Band minimum with Rashba spin–orbit coupling, in a hexagonal lattice with plane group p6

A spin-½ particle in the infinite plane has H = p² + 0.5 p₁σy − 0.5 p₂σx + V, where p₁ and p₂ are the components of −i∇ along ∇x and across it (on the side of ∇y), and

V = 0.8 C₁ − 0.5 C₂
C₁ = cos(2x − y) + cos(x − 2y) + cos(x + y)
C₂ = cos(4x − y) + cos(3x − 4y) + cos(x + 3y)

The coordinates are the phases bᵢ·r of the cell's reciprocal basis, so ∇² = ∂x² + ∂x∂y + ∂y², with energies in units of ħ²b₁²/2m. Reciprocal vectors G = (h, j) have integer entries, and |G|² = h² + hj + j². Bound its least energy E₁ over all Bloch vectors.

Bounds are rounded outwards (lower ones down, upper ones up), and squared distances are rounded up. Percentages come from the printed numbers.

Term by term V ≥ −(0.8×3 + 0.5×3) = −3.9, and subdividing the cell proves V ≥ v = −2.45. First bound E₀, the least energy of p² + V, whose eigenfunction is positive and so fully symmetric.

function | t = p² | mean square
f₁ = 1 | 0 | 1
f₂ = cos(2x − y) + cos(x − 2y) + cos(x + y) | 3 | 3/2
f₃ = cos 2x + cos 2y + cos(2x − 2y) | 4 | 3/2
f₄ = cos(3x − 2y) + cos(2x + y) + cos(x − 3y) | 7 | 3/2
f₅ = cos 3x + cos 3y + cos(3x − 3y) | 9 | 3/2
f₆ = cos(4x − 2y) + cos(2x − 4y) + cos(2x + 2y) | 12 | 3/2
f₇ = cos(4x − y) + cos(3x − 4y) + cos(x + 3y) | 13 | 3/2
f₈ = cos(4x − 3y) + cos(3x + y) + cos(x − 4y) | 13 | 3/2
f₉ = cos(5x − 3y) + cos(3x + 2y) + cos(2x − 5y) | 19 | 3/2
f₁₀ = cos 5x + cos 5y + cos(5x − 5y) | 25 | 3/2
f₁₁ = cos(6x − 2y) + cos(4x − 6y) + cos(2x + 4y) | 28 | 3/2

C₁f₁ = f₂
C₂f₁ = f₇
Vf₁ = 0.8 f₂ − 0.5 f₇
C₁f₂ = (3/2) f₁ + f₂ + f₅ + (1/2) f₆
C₂f₂ = (1/2) f₃ + (1/2) f₄ + (1/2) f₈ + (1/2) f₉ + (1/2) f₁₀ + (1/2) f₁₁
Vf₂ = 1.2 f₁ + 0.8 f₂ − 0.25 f₃ − 0.25 f₄ + 0.8 f₅ + 0.4 f₆ − 0.25 f₈ − 0.25 f₉ − 0.25 f₁₀ − 0.25 f₁₁

Orthogonal to f₁ and f₂, p² + V ≥ t + v ≥ 1 − 2.45 = −1.45. So E = −1.451 is a lower bound if the Schur complement of p² + V − E on f₁ and f₂ is nonnegative. Each other function lowers that by at most the product of its couplings over t + v − E, which leaves [[a, b], [b, c]], with
a = 1.451 − 0.375/12.001 ≥ 1.4197
c = 7.8765 − 0.09375/3.001 − 0.09375/6.001 − 0.96/8.001 − 0.24/11.001 − 0.09375/12.001 − 0.09375/18.001 − 0.09375/24.001 − 0.09375/27.001 ≥ 7.6674
b = 1.2
As a > 0 and ac ≥ b², E₀ ≥ −1.451. From above, f₁ + u f₂ has energy (2.4 u + 5.7 u²)/(1 + 1.5 u²), and u = −0.2 gives E₀ ≤ −0.237. More functions give −0.27375 ≤ E₀ ≤ −0.27374.

Without V the least energy is min [p² − 0.5 |p|] = −0.0625, so E₁ ≥ −2.5125. Multiplying the minimizing spinor plane wave by that eigenfunction gives E₁ ≤ E₀ − 0.0625 ≤ −0.3362. Completing squares, H = (p₁ + 0.25σy)² + (p₂ − 0.25σx)² − 0.125 + V. A gauge field, even a matrix one, can't bring the kinetic energy below that of the spinor's modulus, so this diamagnetic inequality gives E₁ ≥ E₀ − 0.125 ≥ −0.3988. Or give a share s of p² to the spin terms and the rest to V, and add the two parts' least energies. These rows include the best of s = 0.1, 0.2, …, 0.9:

s | spin part ≥ | lattice part ≥ | E₁ ≥
0.2 | −0.3125 | −0.3241 | −0.6366
0.4 | −0.1563 | −0.3980 | −0.5543
0.6 | −0.1042 | −0.5208 | −0.6250

V's symmetries, with the spin turned to match, and time reversal leave 1/6 of the zone, a triangle with corners Γ = (0, 0), K′ = (2/3, −1/3) and K = (1/3, 1/3). Keep 374 spinor waves, and use H ≥ p² − 0.5 |p| − 2.45 on the rest, with |p| ≥ |G| − max |k|, in a Schur complement at energy 0.4, to get a lower matrix. Cut the domain into cells, and let μ be the lower matrix's least eigenvalue at k, which is at most the lowest band there. For any point c, μ − |k − c|² is concave in k, so its least value at the corners bounds the whole cell. With rounded entries, eight triangles give E₁ ≥ −0.3629:

corners | μ there | c | squared distance to c | least difference
Γ, (1/6, −1/12), (1/6, 1/6) | −0.2877, −0.3332, −0.3420 | (0.17, 0.06) | 0.0427, 0.0211, 0.0111 | −0.3543
(1/6, −1/12), (1/3, −1/6), (1/6, 1/6) | −0.3332, −0.3420, −0.3420 | (0.25, 0) | 0.0209, 0.0209, 0.0209 | −0.3629
(1/6, 1/6), (1/4, 0), (1/3, 1/12) | −0.3420, −0.3433, −0.3284 | (0.21, 0.08) | 0.0057, 0.0048, 0.0157 | −0.3481
(1/6, 1/6), (1/3, 1/12), K | −0.3420, −0.3284, −0.2522 | (0.2, 0.15) | 0.0009, 0.0134, 0.0759 | −0.3429
(1/4, 0), (1/3, −1/6), (1/3, 1/12) | −0.3433, −0.3420, −0.3284 | (0.33, −0.07) | 0.0057, 0.0091, 0.0241 | −0.3525
(1/3, −1/6), (1/2, 0), (1/3, 1/12) | −0.3420, −0.2898, −0.3284 | (0.33, −0.07) | 0.0091, 0.0457, 0.0241 | −0.3525
(1/3, −1/6), K′, (1/2, 0) | −0.3420, −0.2522, −0.2898 | (0.36, −0.14) | 0.0022, 0.0722, 0.0588 | −0.3486
(1/3, 1/12), (1/2, 0), K | −0.3284, −0.2898, −0.2522 | (1/3, 1/12) | 0, 0.0209, 0.0625 | −0.3284

Ritz's value at about (0.250, 0.004), found by the bisection below, gives E₁ ≤ −0.343240. The slack is the distance to the best upper bound, as a share of E₀ − E₁ ≈ 0.0695. Now bisect the worst cell repeatedly, each half keeping its parent's bound if that is better. Here the corner values and distances aren't rounded.

method | E₁ ≥ | slack | time
diamagnetic | −0.3988 | 80% | –
sharing, s = 0.4 | −0.5543 | 304% | –
one triangle | −0.3764 | 48% | 0.3 s
eight triangles | −0.3628 | 28% | 2.9 s
30 triangles | −0.3449 | 2.4% | 11 s
120 triangles | −0.343330 | 0.13% | 39 s
500 triangles | −0.343246 | 0.0086% | 150 s

So −0.343246 ≤ E₁ ≤ −0.343240. At Γ the band is at least −0.2877, so the minimum isn't there. The spin terms gain between 1.11 and 1.12 times what they do without V. At other couplings:

spin–orbit terms times | E₀ − E₁ | without V | a near-best k
0.5 | [0.0173, 0.0174] | 0.0156 | (0.13, 0)
1 | [0.0694, 0.0696] | 0.0625 | (0.25, 0.004)
1.5 | [0.1577, 0.1579] | 0.1406 | (0.38, 0.02)